Sturmian bounds for HeH₄⁵⁺ as a piece of the face-centred cubic lattice

Nuclei 1–5, of charges 1, 2, 1, 1, 1, are fixed at (0,1,1), (1,0,1), (2,1,1), (2,2,0) and (3,2,1), in units of 0.8/√2. An electron in ℝ³, at distances r₁, …, r₅ from them, has H = −½Δ − 1/r₁ − 2/r₂ − 1/r₃ − 1/r₄ − 1/r₅ in atomic units. We enclose its ground energy E.

Bounds are rounded outwards (lower ones down, upper ones up), and the ratios Mv/v up for E's lower bound and down for its upper one. Gaps and percentages of −E come from the printed bounds.

The point group is C₁, and no two sites are equivalent. The table gives the distances Rᵢⱼ, the potential of the other charges Zⱼ, and ⟨H⟩ (rounded up) in each nucleus's own 1s orbital. Distances, overlaps and matrices are shown rounded, but used unrounded.
site | to 1 | to 2 | to 3 | to 4 | to 5 | Σ Zⱼ/Rᵢⱼ | 1s energy
1 | 0 | 0.8 | 1.13 | 1.39 | 1.79 | 4.66 | −3.90
2 | 0.8 | 0 | 0.8 | 1.39 | 1.6 | 3.85 | −5.56
3 | 1.13 | 0.8 | 0 | 0.8 | 0.8 | 5.88 | −4.37
4 | 1.39 | 1.39 | 0.8 | 0 | 0.8 | 4.67 | −3.93
5 | 1.79 | 1.6 | 0.8 | 0.8 | 0 | 4.31 | −3.72
Site 2 gives E ≤ −5.56, and merging all 6 units of charge gives E ≥ −18.

In the inner product of −½Δ + k²/2, k/rᵢ = Σₙ Pᵢₙ/n, where Pᵢₙ projects on the n² Sturmians of shell n about site i (hydrogen orbitals, all with exponent k). So H ≥ −k²/2 exactly when K = Σ ZᵢPᵢₙ/n is at most k (Birman–Schwinger). Past shell N, replacing 1/n by 1/(N+1) raises K and gives a lower bound on E, while replacing it by 0 gives an upper bound. As Σₙ Pᵢₙ = 1, either leaves a finite matrix.

For N = 1, K ≤ 3 + ½Σ ZᵢPᵢ₁, and that sum's nonzero eigenvalues are those of Mᵢⱼ = S(Rᵢⱼ)Zⱼ, with the overlap S(R) = (1+kR)e^(−kR). For a positive v, the top one lies between the least and greatest (Mv)ᵢ/vᵢ (Collatz–Wielandt). At k = 4.1, S(0.8) = 0.161, S(1.13) = 0.055, S(1.39) = 0.023, S(1.6) = 0.011 and S(1.79) = 0.0054. Here are M and a v:
M | 1 | 2 | 3 | 4 | 5 | v | Mv/v
1 | 1 | 0.322 | 0.055 | 0.023 | 0.005 | 1 | 1.727
2 | 0.161 | 2 | 0.161 | 0.023 | 0.011 | 2 | 2.178
3 | 0.055 | 0.322 | 1 | 0.161 | 0.161 | 1 | 2.021
4 | 0.023 | 0.046 | 0.161 | 1 | 0.161 | 1 | 1.437
5 | 0.005 | 0.021 | 0.161 | 0.161 | 1 | 1 | 1.371
So K ≤ 3 + 2.178/2 ≤ 4.1, and E ≥ −8.405.
For the upper bound, K ≥ Σ ZᵢPᵢ₁. At k = 2.6, S(0.8) = 0.385, S(1.13) = 0.208, S(1.39) = 0.125, S(1.6) = 0.081 and S(1.79) = 0.054. Here are M and a v:
M | 1 | 2 | 3 | 4 | 5 | v | Mv/v
1 | 1 | 0.770 | 0.208 | 0.125 | 0.054 | 9 | 2.670
2 | 0.385 | 2 | 0.385 | 0.125 | 0.081 | 15 | 2.603
3 | 0.208 | 0.770 | 1 | 0.385 | 0.385 | 11 | 2.674
4 | 0.125 | 0.251 | 0.385 | 1 | 0.385 | 7 | 2.633
5 | 0.054 | 0.161 | 0.385 | 0.385 | 1 | 6 | 2.637
So K reaches 2.603 ≥ 2.6, and E ≤ −3.38.

More shells, with k tuned, give these bounds in interval arithmetic.
N | functions | tail 6/(N+1) | lower | upper | gap/(−E) | time
1 | 5 | 3 | −8.23 | −3.42 | 79% | 30 ms
2 | 25 | 2 | −6.54 | −4.93 | 27% | 20 ms
3 | 70 | 3/2 | −6.23 | −5.73 | 8.2% | 30 ms
4 | 150 | 6/5 | −6.15 | −5.95 | 3.3% | 60 ms
6 | 455 | 6/7 | −6.105 | −6.049 | 0.92% | 0.3 s
8 | 1020 | 2/3 | −6.095 | −6.068 | 0.44% | 2.1 s
10 | 1925 | 6/11 | −6.091 | −6.075 | 0.26% | 8.3 s
From N = 6 to 10 the gap falls like N^−2.5. The upper bound passes site 2's −5.56 by N = 3. An uncertified Ritz calculation in 260 Gaussians gives −6.085.

A cut only misprices the weight beyond it. Here, uncertified, are the N = 10 trial state's weights ⟨Pᵢₙ⟩ in percent, the Gaussians' ⟨1/rᵢ⟩ = −∂E/∂Zᵢ, and the same derivative of the N = 2 lower bound.
site | n=1 | 2 | 3 | 4 | 5 | n>5 | ⟨1/rᵢ⟩ | at N=2
1 | 18.0 | 41.5 | 29.9 | 5.5 | 2.2 | 2.9 | 1.22 | 1.41
2 | 59.7 | 28.7 | 8.6 | 1.8 | 0.6 | 0.6 | 1.88 | 2.53
3 | 39.7 | 39.5 | 14.9 | 2.4 | 1.3 | 2.2 | 1.57 | 1.59
4 | 10.7 | 28.5 | 33.1 | 16.0 | 4.6 | 7.1 | 1.00 | 1.13
5 | 6.1 | 20.5 | 31.6 | 22.7 | 8.6 | 10.5 | 0.853 | 1.06
So ⟨−½Δ⟩ ≈ −6.085 + 1.22 + 2×1.88 + 1.57 + 1.00 + 0.853 ≈ 2.3. Cutting only some sites from 6 shells to 2 drops the lower bound from −6.105 to −6.253 for {5} (2.4% of −E), −6.204 for {4} (1.6%), −6.145 for {1} (0.66%), −6.132 for {3} (0.44%) and −6.125 for {2} (0.33%).

Taking one nucleus away, with the others fixed, releases its repulsion less the rise in E:
removed | N | new E | repulsion lost | net energy released
1 | 10 | [−4.981, −4.968] | [4.664, 4.665] | [3.541, 3.571]
2 | 8 | [−3.5757, −3.5698] | [7.693, 7.694] | [5.171, 5.195]
3 | 8 | [−4.692, −4.661] | [5.883, 5.884] | [4.453, 4.501]
4 | 10 | [−5.177, −5.163] | [4.665, 4.666] | [3.737, 3.768]
5 | 8 | [−5.308, −5.287] | [4.309, 4.310] | [3.505, 3.543]
Losing nucleus 2 provably releases most among these.